Raising a lower bound with many small moment matrices: 5 electrons in 7 orbitals of HBe···H···SiH₃ with H1 1.29 Å from Be and 2.75 Å from Si

The reacting complex HBe···H···SiH₃, with H1 1.29 Å from Be and 2.75 Å from Si, in a straight line. Its heavy atoms lie along y. Bond lengths in Å: Be–H3 1.28. We keep 5 electrons in 7 delocalized ROHF/6-31G* orbitals of the doublet, named by their main parts, and freeze the other 18. Filled in the mean field: 1 = σ(H1–Be) + σ(Be–H3), 2 = σ(H1–Be) − σ(Be–H3). Half filled: 3 = sp(Si). Empty: 4 = px(Be), 5 = pz(Be), 6 = σ*(H1–Be) − σ*(Be–H3), 7 = σ*(H1–Be) + σ*(Be–H3).

Let a_p and b_p remove an up and a down electron from orbital p, and E_pq = a_p†a_q + b_p†b_q. Then H = Σ h_pq E_pq + ½ Σ (pq|rs) (E_pq E_rs − δ_qr E_ps) is defined by these rounded integrals, with h_pq = h_qp and (pq|rs) = (qp|rs) = (rs|pq). Any others are set to zero. That can drop small repulsion integrals, apart from their mean field, which we add to h. With that and the rounding, this H is only a model of the active space. Energies are in millihartree.
h11 = −1727, h22 = −1692, h33 = −1004, h44 = −1287, h55 = −1287, h66 = −1159, h77 = −775, h12 = −48, h13 = 42, h16 = −65, h17 = −19, h23 = 42, h26 = −29, h27 = −56, h36 = −44, h37 = −21, h67 = −40
(11|11) = 399, (11|22) = 400, (11|33) = 181, (11|44) = 332, (11|55) = 332, (11|66) = 377, (11|77) = 403, (22|22) = 428, (22|33) = 168, (22|44) = 323, (22|55) = 323, (22|66) = 384, (22|77) = 421, (33|33) = 411, (33|44) = 152, (33|55) = 152, (33|66) = 169, (33|77) = 171, (44|44) = 365, (44|55) = 326, (44|66) = 326, (44|77) = 328, (55|55) = 365, (55|66) = 326, (55|77) = 328, (66|66) = 379, (66|77) = 399, (77|77) = 441
(12|12) = 160, (13|13) = 8, (14|14) = 42, (15|15) = 42, (16|16) = 65, (17|17) = 53, (23|23) = 7, (24|24) = 14, (25|25) = 14, (26|26) = 74, (27|27) = 72, (36|36) = 4, (37|37) = 2, (45|45) = 19, (46|46) = 46, (47|47) = 12, (56|56) = 46, (57|57) = 12, (67|67) = 132
(11|12) = 28, (11|13) = −25, (11|16) = 36, (11|17) = 10, (11|23) = −26, (11|26) = 15, (11|27) = 25, (11|36) = 11, (11|37) = 6, (11|67) = 23, (22|12) = −29, (22|13) = −20, (22|16) = 51, (22|17) = −6, (22|23) = −26, (22|26) = −18, (22|27) = 42, (22|36) = 12, (22|37) = 4, (22|67) = −25, (33|12) = 53, (33|13) = 20, (33|16) = 16, (33|17) = 16, (33|23) = 22, (33|26) = 27, (33|27) = 10, (33|36) = −19, (33|37) = −3, (33|67) = 42, (44|12) = −3, (44|13) = −22, (44|16) = −30, (44|17) = −2, (44|23) = −19, (44|26) = 4, (44|27) = −28, (44|36) = 17, (44|37) = 10, (55|12) = −3, (55|13) = −22, (55|16) = −30, (55|17) = −2, (55|23) = −19, (55|26) = 4, (55|27) = −28, (55|36) = 17, (55|37) = 10, (66|12) = 3, (66|13) = −21, (66|16) = 37, (66|17) = 4, (66|23) = −23, (66|27) = 40, (66|36) = 12, (66|37) = 3, (66|67) = 3, (77|12) = −4, (77|13) = −23, (77|16) = 54, (77|23) = −27, (77|26) = −5, (77|27) = 50, (77|36) = 11, (77|37) = 4, (77|67) = −4
(12|13) = −13, (12|16) = 11, (12|17) = 47, (12|23) = −3, (12|26) = 89, (12|27) = −4, (12|36) = −9, (12|37) = 2, (12|67) = 135, (13|16) = 2, (13|17) = −2, (13|23) = 7, (13|26) = −6, (13|27) = 3, (13|36) = −2, (13|37) = −2, (13|67) = −10, (14|24) = −3, (14|34) = −7, (14|46) = −41, (15|25) = −3, (15|35) = −7, (15|56) = −41, (16|17) = 10, (16|23) = −2, (16|26) = 2, (16|27) = 62, (16|36) = −6, (16|37) = −7, (16|67) = 9, (17|26) = 56, (17|36) = −6, (17|37) = −3, (17|67) = 58, (23|36) = −2, (23|67) = −2, (24|46) = 4, (24|47) = −11, (25|56) = 4, (25|57) = −11, (26|27) = −11, (26|36) = −7, (26|67) = 89, (27|36) = −4, (27|37) = −8, (27|67) = −6, (34|46) = 7, (34|47) = 2, (35|56) = 7, (35|57) = 2, (36|37) = 2, (36|67) = −9

E₀ is the lowest energy of this finite-basis H for 5 electrons with total spin 1/2. ⟨H⟩ is linear in the moments γ_pq = ⟨E_pq⟩ and Γ(pq|rs) = ⟨E_pq E_rs⟩ − δ_qr γ_ps, the spin-free one- and two-electron reduced density matrices (RDMs). As H is real, we can take the state to be real, with γ_pq = γ_qp and Γ(pq|rs) = Γ(rs|pq) = Γ(qp|sr). Minimizing ⟨H⟩ over all values of the moments that meet a chosen set of necessary conditions is a semidefinite program, and gives a lower bound (the variational 2-RDM method, or bootstrap).

Our operators are the excitations E_pq, the triplet excitations M_pq = √6 b_p†a_q, the singlet pairs S_pq = b_q a_p + b_p a_q, the triplet pairs T_pq = √6 a_q a_p, the hole pairs S† and T†, and c_p = √2 a_p and c†. The square roots only clear fractions. Averaging a state over all directions of its spin leaves γ and Γ unchanged, so we always do so, for trial states too. Then γ and Γ determine the averages of our operators' products. Normal ordering gives
⟨S_pq†S_rs⟩ = Γ(pr|qs) + Γ(ps|qr)

The N-representability conditions that we impose are:
- Sum rules, two for the number of electrons and one for the total spin: Σ γ_pp = 5, Σ_r Γ(pq|rr) = 4γ_pq and Σ Γ(pq|qp) = −4.
- Box bounds: 0 ≤ γ_pp ≤ 2, 0 ≤ Γ(pp|qq) ≤ 4, and any other γ is within ±1 and Γ within ±2.
- ⟨A†A⟩ ≥ 0 for each single operator A above.
- The square O†O has ⟨O†O⟩ ≥ 0 for every real combination O of the operators in a chosen basis, so that their moment matrix ⟨A†B⟩ is positive semidefinite. It has a block for each type of operator, and the constant 1 counts as type E. Complete blocks give the P (S, T), Q (S†, T†) and G (E, M) conditions.

This H is small enough to diagonalize, so we do that first. To make a trial state, we take the main kets of the exact lowest state, and optimize and round their amplitudes. This trial state, which we don't normalize, gives an upper bound. In its kets, pq creates the singlet pair a_p†b_q† + a_q†b_p†, pp creates a_p†b_p†, and a lone p creates a_p†.
ψ = 500|11 22 3⟩ − 37|11 66 3⟩ − 26|22 44 3⟩ − 26|22 55 3⟩ − 25|22 66 3⟩ + 19|12 67 3⟩ − 18|11 77 3⟩ − 13|22 77 3⟩ − 6|16 22 3⟩ − 6|22 44 1⟩ − 6|22 55 1⟩ − 5|11 66 2⟩ + 4|11 67 3⟩ + 4|66 77 3⟩ + 3|11 27 3⟩ − 3|12 44 3⟩ − 3|12 55 3⟩ + 3|16 44 3⟩ + 3|16 55 3⟩ − 3|22 67 1⟩ − 3|22 67 3⟩ − 2|11 77 2⟩ − 2|16 27 3⟩ − 2|26 33 1⟩ − 2|27 44 3⟩ − 2|27 55 3⟩ + 2|44 66 3⟩ + 2|55 66 3⟩
Its energy is U ≈ −5079.378, and its correlation energy, counted from its first ket, is 27. The orbitals hold 1.98, 1.98, 1.00, 0.01, 0.01, 0.02 and 0.01 electrons, each rounded separately. By the gap we mean U minus the lower bound, and by a gain or loss a rise or fall of the lower bound. We also solve with complete blocks beforehand, and use that bound and E₀ to judge our progress and decide when to stop.

We start with these operators in the basis:
Complete blocks: E, M, S†, T†
The bound is then −5093.00.

Small matrices are cheaper than large ones, so instead of enlarging that basis we now choose small sets of operators of one type, and require each set's own moment matrix to be positive semidefinite. Sets may overlap. A step can start a new set, extend one, or merge two, and its cost is the number of new entries below the diagonal. At each step we look for moves that would rule out the current minimizer, and shortlist them by cheap estimates that use ψ. We try each candidate by solving again, and keep the one that gains most for its cost. Those that we show or work through are picked afterwards: the best of each sort of move, and a random sample of the others. Choices are made before rounding, and ties or very near ties are broken arbitrarily. Gains, losses and computed bounds follow from the rounded gaps, so a very small gain or loss shows as zero. Moments, matrix entries, weights and other diagnostics are each rounded from unrounded values, so they can disagree in the last digits, or show as zero when small. Numbers are computed in floating point unless they are called proved. Proved bounds are rounded outwards, and the windows between them come from the printed numbers, as do percentages. By the minimizer we mean the optimal moments, taken near their analytic centre if they aren't unique.

Steps 1 and 2, showing only what we keep:
step | gap | choice | cost | gain
1 | 13.62 | start {T17, T26} | 1 | 1.68
2 | 11.94 | start {T16, T27} | 1 | 2.54

The dual solution is a certificate: it writes ⟨H⟩ as the bound plus nonnegative terms, such as weighted squares. A term's slack is its value in ψ, so the slacks add up to the gap and show where the bound, or ψ, falls short. In a tight certificate, an operator's square can therefore have a large weight only if the operator nearly annihilates ψ. A certificate's split into squares isn't unique, so squares that we quote in different places can come from different splits.

Step 3. The gap is 9.40. We try 20 candidates, and show 6.
Terms with most slack, taking at most one from each block: the square of S11† + 0.5 S22† − 0.22 S13† + 0.1 S66† + … with weight 64 has 1.4; the square of E21 + 0.89 E67 + 0.88 E16 + 0.9 + … with weight 64 has 1.1; the square of M11 + 0.34 M27 − 0.23 M13 + 0.18 M26 + … with weight 37 has 0.8.
candidate | a violated O | ⟨O†O⟩ | in ψ | cost | gain
add T12 to {T17, T26} | T17 + 0.8 T26 − 0.04 T12 | −0.0074 | 0.0045 | 2 | 0.34
start {S11, S44} | S44 + 0.1 S11 | −0.024 | 0.010 | 1 | 0.29
start {S13, S44} | S44 − 0.1 S13 | −0.0071 | 0.017 | 1 | 0.06
start {S13, S55} | S55 − 0.1 S13 | −0.0071 | 0.017 | 1 | 0.06
start {S16, S44, S66} | S44 − 0.5 S16 + 0.4 S66 | −0.027 | 0.023 | 3 | 0.27
start {S16, S55} | S55 − 0.6 S16 | −0.017 | 0.012 | 1 | 0.13
We start {S11, S44}.

Step 4. The gap is 9.11. We try 21 candidates, and show 6.
The off-diagonal moments that lower the minimizer's energy most, relative to ψ, are Γ(16|22) = −0.10 (−0.05 in ψ; coefficient 102 in ⟨H⟩, counting every term with this moment), γ36 = 0.04 (0.00 in ψ; coefficient −88 in ⟨H⟩), Γ(26|26) = −0.19 (−0.15 in ψ; coefficient 74 in ⟨H⟩) and Γ(15|15) = −0.16 (−0.10 in ψ; coefficient 42 in ⟨H⟩).
candidate | a violated O | ⟨O†O⟩ | in ψ | cost | gain
add S55 to {S11, S44} | S55 + 0.1 S11 | −0.025 | 0.010 | 2 | 0.67
add S66 to {S11, S44} | S44 + 0.7 S66 + 0.1 S11 | −0.051 | 0.013 | 2 | 0.27
add S77 to {S11, S44} | S77 + 0.9 S44 + 0.1 S11 | −0.038 | 0.0091 | 2 | 0.09
start {S11, S55} | S55 + 0.1 S11 | −0.025 | 0.010 | 1 | 0.29
start {S13, S55} | S55 − 0.1 S13 | −0.0064 | 0.017 | 1 | 0.05
start {S33, S44} | S33 − 0.8 S44 | −0.062 | 0.0077 | 1 | 0.01
We add S55 to {S11, S44}.

Step 5. The gap is 8.44. We try 22 candidates, and show 5.
The minimizer has Γ(46|46) = −0.010 (0.005 in ψ; coefficient 46 in ⟨H⟩), Γ(14|14) = −0.14 (−0.10 in ψ; coefficient 42 in ⟨H⟩), Γ(11|11) = 1.96, Γ(16|16) = −0.11, Γ(44|44) = 0.010 and Γ(66|66) = 0.019. For O = S44 + 0.7 S66 + 0.1 S11,
⟨O†O⟩ = 2Γ(44|44) + 0.98Γ(66|66) + 0.02Γ(11|11) + 2.8Γ(46|46) + 0.4Γ(14|14) + 0.28Γ(16|16) = 0.020 + 0.019 + 0.039 − 0.028 − 0.056 − 0.031 = −0.037, against 0.013 in ψ.
candidate | a violated O | ⟨O†O⟩ | in ψ | cost | gain
add S66 to {S11, S44, S55} | S44 + 0.7 S66 + 0.1 S11 | −0.037 | 0.013 | 3 | 0.50
add T12 to {T17, T26} | T17 + 0.8 T26 − 0.04 T12 | −0.0068 | 0.0045 | 2 | 0.31
add T67 to {T17, T26} | T67 + 0.8 T17 + 0.7 T26 | −0.0092 | 0.0015 | 2 | 0.13
start {S16, S27, S44} | S27 + 0.9 S16 − 0.9 S44 | −0.027 | 0.0066 | 3 | 0.04
start {S22, S77} | S77 + 0.05 S22 | −0.0081 | 0.0037 | 1 | 0.07
We add S66 to {S11, S44, S55}.

Step 6. The gap is 7.94. We try 21 candidates, and show 4.
candidate | a violated O | ⟨O†O⟩ | in ψ | cost | gain
add S22 to {S11, S44, S55, S66} | S66 + 0.8 S44 + 0.1 S11 + 0.1 S22 | −0.043 | 0.0044 | 4 | 1.01
start {S15, S56} | S56 − 0.9 S15 | −0.0055 | 0.00025 | 1 | 0.02
start {S16, S27, S55} | S16 + S27 − S55 | −0.043 | 0.0085 | 3 | 0.17
start {S33, S66} | S33 + 0.8 S66 | −0.14 | 0.021 | 1 | 0.08
We add S22 to {S11, S44, S55, S66}.

Step 7. The gap is 6.93. We try 21 candidates, and show 6.
Terms with most slack: the square of E67 + 0.77 E26 + 0.71 E21 + 1.22 + … with weight 89 has 0.9; the square of M11 + 0.46 M26 − 0.42 M13 − 0.41 M66 + … with weight 18 has 0.7; the square of S11† + 0.45 S22† − 0.43 S13† − 0.31 S12† + … with weight 28 has 0.5.
The minimizer has Γ(36|36) = −0.048 (0.00 in ψ; coefficient 4 in ⟨H⟩), Γ(33|33) = 0 and Γ(66|66) = 0.02. For O = S33 + 0.8 S66,
⟨O†O⟩ = 2Γ(33|33) + 1.28Γ(66|66) + 3.2Γ(36|36) = 0.000 + 0.026 − 0.154 = −0.128, against 0.021 in ψ.
candidate | a violated O | ⟨O†O⟩ | in ψ | cost | gain
add S16 to {S11, S22, S44, S55, S66} | S16 − S44 − S55 − 0.1 S11 | −0.034 | 0.011 | 5 | 0.51
add T12 to {T17, T26} | T17 + 0.8 T26 − 0.03 T12 | −0.0064 | 0.0022 | 2 | 0.29
add T23 to {T17, T26} | T17 + 0.8 T26 − 0.03 T23 | −0.0018 | 0.0051 | 2 | 0.08
add T13 to {T16, T27} | T27 + 0.5 T16 − 0.02 T13 | −0.00077 | 0.0020 | 2 | 0.07
start {S33, S55} | S33 − 0.8 S55 | −0.070 | 0.0077 | 1 | 0.01
start {S33, S66} | S33 + 0.8 S66 | −0.13 | 0.021 | 1 | 0.07
We add T12 to {T17, T26}.

Step 8. The gap is 6.64. We try 21 candidates, and show 8.
Off the diagonal, the energy is lowered most by γ36 = 0.04 (0.00 in ψ; coefficient −88 in ⟨H⟩), Γ(16|27) = −0.109 (−0.091 in ψ; coefficient 124 in ⟨H⟩) and Γ(11|23) = 0.04 (0.00 in ψ; coefficient −52 in ⟨H⟩).
candidate | a violated O | ⟨O†O⟩ | in ψ | cost | gain
add S16 to {S11, S22, S44, S55, S66} | S16 − S44 − S55 − 0.1 S11 | −0.033 | 0.011 | 5 | 0.54
start {S11, S44, S77} | S77 + 0.9 S44 + 0.1 S11 | −0.045 | 0.0091 | 3 | 0.12
start {S11, S55, S77} | S77 + 0.9 S55 + 0.1 S11 | −0.045 | 0.0091 | 3 | 0.12
start {S33, S44} | S33 − 0.8 S44 | −0.070 | 0.0077 | 1 | 0.01
start {S33, S55} | S33 − 0.8 S55 | −0.070 | 0.0077 | 1 | 0.01
start {S33, S66} | S33 + 0.8 S66 | −0.13 | 0.021 | 1 | 0.07
start {S37, S44, S77} | S77 + 0.8 S37 + 0.6 S44 | −0.027 | 0.022 | 3 | 0.04
start {S37, S55, S77} | S77 + 0.8 S37 + 0.6 S55 | −0.027 | 0.022 | 3 | 0.04
We add S16 to {S11, S22, S44, S55, S66}.

Step 9. The gap is 6.10. We try 21 candidates, and show 6.
The minimizer has Γ(47|47) = −0.006 (0.003 in ψ; coefficient 12 in ⟨H⟩), Γ(14|14) = −0.14 (−0.10 in ψ; coefficient 42 in ⟨H⟩), Γ(77|77) = 0 (0.004 in ψ), Γ(11|11) = 1.97, Γ(17|17) = −0.07 and Γ(44|44) = 0.011. For O = S77 + 0.8 S44 + 0.1 S11,
⟨O†O⟩ = 2Γ(77|77) + 1.28Γ(44|44) + 0.02Γ(11|11) + 3.2Γ(47|47) + 0.4Γ(17|17) + 0.32Γ(14|14) = 0.000 + 0.014 + 0.039 − 0.019 − 0.028 − 0.045 = −0.039, against 0.010 in ψ.
candidate | a violated O | ⟨O†O⟩ | in ψ | cost | gain
add S13 to {S11, S16, S22, S44, S55, S66} | S44 + S55 − 0.2 S13 + 0.14 S11 | −0.027 | 0.031 | 6 | 0.57
add S36 to {S11, S16, S22, S44, S55, S66} | S44 + 0.8 S36 + 0.07 S11 | −0.023 | 0.0094 | 6 | 0.22
start {S11, S44, S77} | S77 + 0.8 S44 + 0.1 S11 | −0.039 | 0.010 | 3 | 0.12
start {S14, S34} | S14 − 0.7 S34 | −0.0037 | 0.00081 | 1 | 0.05
start {S33, S66} | S33 + 0.8 S66 | −0.12 | 0.021 | 1 | 0.06
start {S33, S77} | S33 + S77 | −0.090 | 0.0081 | 1 | 0.02
We add S13 to {S11, S16, S22, S44, S55, S66}.

Step 10. The gap is 5.53. We try 20 candidates, and show 8.
The minimizer has Γ(77|77) = 0 (0.004 in ψ), Γ(11|11) = 1.97 and Γ(17|17) = −0.065. For O = S77 + 0.03 S11,
⟨O†O⟩ = 2Γ(77|77) + 0.0018Γ(11|11) + 0.12Γ(17|17) = 0.0000 + 0.0035 − 0.0078 = −0.0043, against 0.0053 in ψ.
candidate | a violated O | ⟨O†O⟩ | in ψ | cost | gain
add S27 to {S11, S13, S16, S22, S44, S55, S66} | S27 − 0.7 S44 − 0.7 S55 − 0.1 S11 | −0.024 | 0.015 | 7 | 0.24
add S33 to {S11, S13, S16, S22, S44, S55, S66} | S33 + 0.9 S66 | −0.19 | 0.026 | 7 | 0.08
add S77 to {S11, S13, S16, S22, S44, S55, S66} | S77 + 0.8 S44 + 0.1 S11 | −0.033 | 0.010 | 7 | 0.37
add T13 to {T16, T27} | T27 + 0.5 T16 − 0.02 T13 | −0.00062 | 0.0020 | 2 | 0.06
start {S11, S77} | S77 + 0.03 S11 | −0.0043 | 0.0053 | 1 | 0.02
start {S15, S35} | S15 − 0.9 S35 | −0.0042 | 0.0015 | 1 | 0.01
start {S33, S44} | S33 − 0.4 S44 | −0.0060 | 0.0020 | 1 | 0.01
start {S33, S66} | S33 + 0.9 S66 | −0.19 | 0.026 | 1 | 0.08
We start {S33, S66}.

Step 11. The gap is 5.45. We try 20 candidates, and show 5.
The minimizer has Γ(47|47) = −0.005 (0.003 in ψ; coefficient 12 in ⟨H⟩), Γ(14|14) = −0.14 (−0.10 in ψ; coefficient 42 in ⟨H⟩), Γ(77|77) = 0 (0.004 in ψ), Γ(11|11) = 1.97, Γ(17|17) = −0.07 and Γ(44|44) = 0.012. For O = S77 + 0.8 S44 + 0.1 S11,
⟨O†O⟩ = 2Γ(77|77) + 1.28Γ(44|44) + 0.02Γ(11|11) + 3.2Γ(47|47) + 0.4Γ(17|17) + 0.32Γ(14|14) = 0.000 + 0.015 + 0.039 − 0.016 − 0.028 − 0.045 = −0.035, against 0.010 in ψ.
candidate | a violated O | ⟨O†O⟩ | in ψ | cost | gain
add S77 to {S11, S13, S16, S22, S44, S55, S66} | S77 + 0.8 S44 + 0.1 S11 | −0.035 | 0.010 | 7 | 0.38
add S77 to {S33, S66} | S33 + S77 | −0.16 | 0.008 | 2 | 0.02
add T37 to {T16, T27} | T27 + 0.5 T16 − 0.4 T37 | −0.0046 | 0.0019 | 2 | 0.09
start {S11, S77} | S77 + 0.03 S11 | −0.0043 | 0.0053 | 1 | 0.02
start {S22, S77} | S77 + 0.04 S22 | −0.0070 | 0.0030 | 1 | 0.03
We add S77 to {S11, S13, S16, S22, S44, S55, S66}.

Step 12. The gap is 5.07. We try 22 candidates, and show 5.
Slack in each block or other part of the certificate, leaving out any that rounds to zero: E 2.6, M 1.4, S 0.4, S† 0.5, T 0.2.
The minimizer has Γ(16|27) = −0.108 (−0.091 in ψ; coefficient 124 in ⟨H⟩) and Γ(66|77) = 0.0052 (0.0068 in ψ). For A = S67 and B = S12,
⟨A†A⟩ = Γ(66|77) + Γ(67|76) = 0.0103
⟨A†B⟩ = Γ(16|27) + Γ(17|26) = −0.179, ⟨B†B⟩ = Γ(11|22) + Γ(12|21) = 1.96
So O = A + 0.1B has ⟨O†O⟩ = −0.0059, against 0.0013 in ψ.
candidate | a violated O | ⟨O†O⟩ | in ψ | cost | gain
merge {S33, S66} and {S11, S13, S16, S22, S44, S55, S66, S77} | (no short one found with round coefficients and a sizeable violation) | – | – | 7 | 0.03
add S33 to {S11, S13, S16, S22, S44, S55, S66, S77} | S33 + 0.9 S77 | −0.12 | 0.007 | 8 | 0.03
add T26 to {T16, T27} | T27 + 0.4 T16 − 0.3 T26 | −0.0035 | 0.0022 | 2 | 0.05
add T37 to {T16, T27} | T27 + 0.5 T16 − 0.4 T37 | −0.0038 | 0.0019 | 2 | 0.10
start {S12, S67} | S67 + 0.1 S12 | −0.0059 | 0.0013 | 1 | 0.18
We start {S12, S67}.

Step 13. The gap is 4.89. We try 20 candidates, and show 5.
The minimizer has Γ(24|74) = 0.006 (−0.001 in ψ; coefficient −22 in ⟨H⟩). For A = S27, B = S16 and C = S44,
⟨A†A⟩ = Γ(22|77) + Γ(27|72) = 0.006
⟨A†B⟩ = Γ(12|67) + Γ(17|62) = −0.011, ⟨B†B⟩ = Γ(11|66) + Γ(16|61) = 0.017
⟨A†C⟩ = 2Γ(24|74) = 0.013, ⟨B†C⟩ = 2Γ(14|64) = 0.009, ⟨C†C⟩ = 2Γ(44|44) = 0.022
So O = A + 0.7B − 0.6C has ⟨O†O⟩ = −0.016, against 0.0028 in ψ.
candidate | a violated O | ⟨O†O⟩ | in ψ | cost | gain
add S27 to {S11, S13, S16, S22, S44, S55, S66, S77} | S27 + 0.7 S16 − 0.6 S44 | −0.016 | 0.0028 | 8 | 0.35
add T26 to {T16, T27} | T27 + 0.4 T16 − 0.3 T26 | −0.0017 | 0.0022 | 2 | 0.06
add T37 to {T16, T27} | T27 + 0.5 T16 − 0.4 T37 | −0.0046 | 0.0019 | 2 | 0.11
start {S27, S36, S55} | S36 + 0.8 S55 − 0.7 S27 | −0.024 | 0.023 | 3 | 0.05
start {S33, S67} | S33 + 0.9 S67 | −0.076 | 0.011 | 1 | 0.02
We add T37 to {T16, T27}.

Steps 14 to 20, showing only what we keep:
step | gap | choice | cost | gain
14 | 4.78 | add S27 to {S11, S13, S16, S22, S44, S55, S66, S77} | 8 | 0.37
15 | 4.41 | add S11 to {S12, S67} | 2 | 0.05
16 | 4.36 | add T27 to {T12, T17, T26} | 3 | 0.08
17 | 4.28 | add T17 to {T16, T27, T37} | 3 | 0.14
18 | 4.14 | add T23 to {T12, T17, T26, T27} | 4 | 0.08
19 | 4.06 | add S36 to {S11, S13, S16, S22, S27, S44, S55, S66, S77} | 9 | 0.18
20 | 3.88 | start {S33, S36} | 1 | 0.02

We stop here to keep the program small. We end with 6 sets and 66 entries, for which the bound is −5083.24 and the gap is 3.86:
set | loss if removed
S33, S66 | 0.06
S11, S12, S67 | 0.26
S11, S13, S16, S22, S27, S36, S44, S55, S66, S77 | 4.64
S33, S36 | 0.02
T16, T17, T27, T37 | 1.47
T12, T17, T23, T26, T27 | 1.68
Merging all the sets of each type would take 99 entries and leave a gap of 3.62.

Completing every block, which gives all of P, Q and G, would leave a gap of 2.889. Adding the T1 and T2 conditions as well, ⟨O†O + OO†⟩ ≥ 0 for every cubic O, would leave 0.425.

The sum-of-squares certificate for the conditions that we chose, rounded to rational numbers and verified in exact arithmetic, proves E₀ ≥ −5083.24. These are some of its main squares:
weight | operator | slack
273 | E27 + 0.54 E16 − 0.12 E26 − 0.11 E44 + … | 0.21
164 | E26 + 0.84 E17 + 0.41 E67 + 0.71 + … | 0.32
142 | E22 + 0.97 E77 + 0.97 E66 − 3.79 + … | 0.26
72 | S55 − 0.26 S16 + 0.24 S44 + 0.19 S66 + … | 0.17
45 | S11† + 0.49 S22† + 0.15 S26† + 0.11 S16† + … | 0.20
36 | M17 + 0.76 M26 − 0.43 M67 − 0.28 M12 + … | 0.14
Since E27 takes an electron from the nearly empty orbital 7, it nearly annihilates ψ, and its square averages to only 0.0072 there.
Since E26 puts an electron into the nearly full orbital 2, it nearly annihilates ψ, and its square averages to only 0.014 there.

With the trial state, we have proved −5083.24 ≤ E₀ ≤ −5079.37, a window of 3.87, or 14% of ψ's correlation energy. Our earlier diagonalization gave E₀ ≈ −5079.68, so the lower bound is off by 3.56 and the upper by 0.31.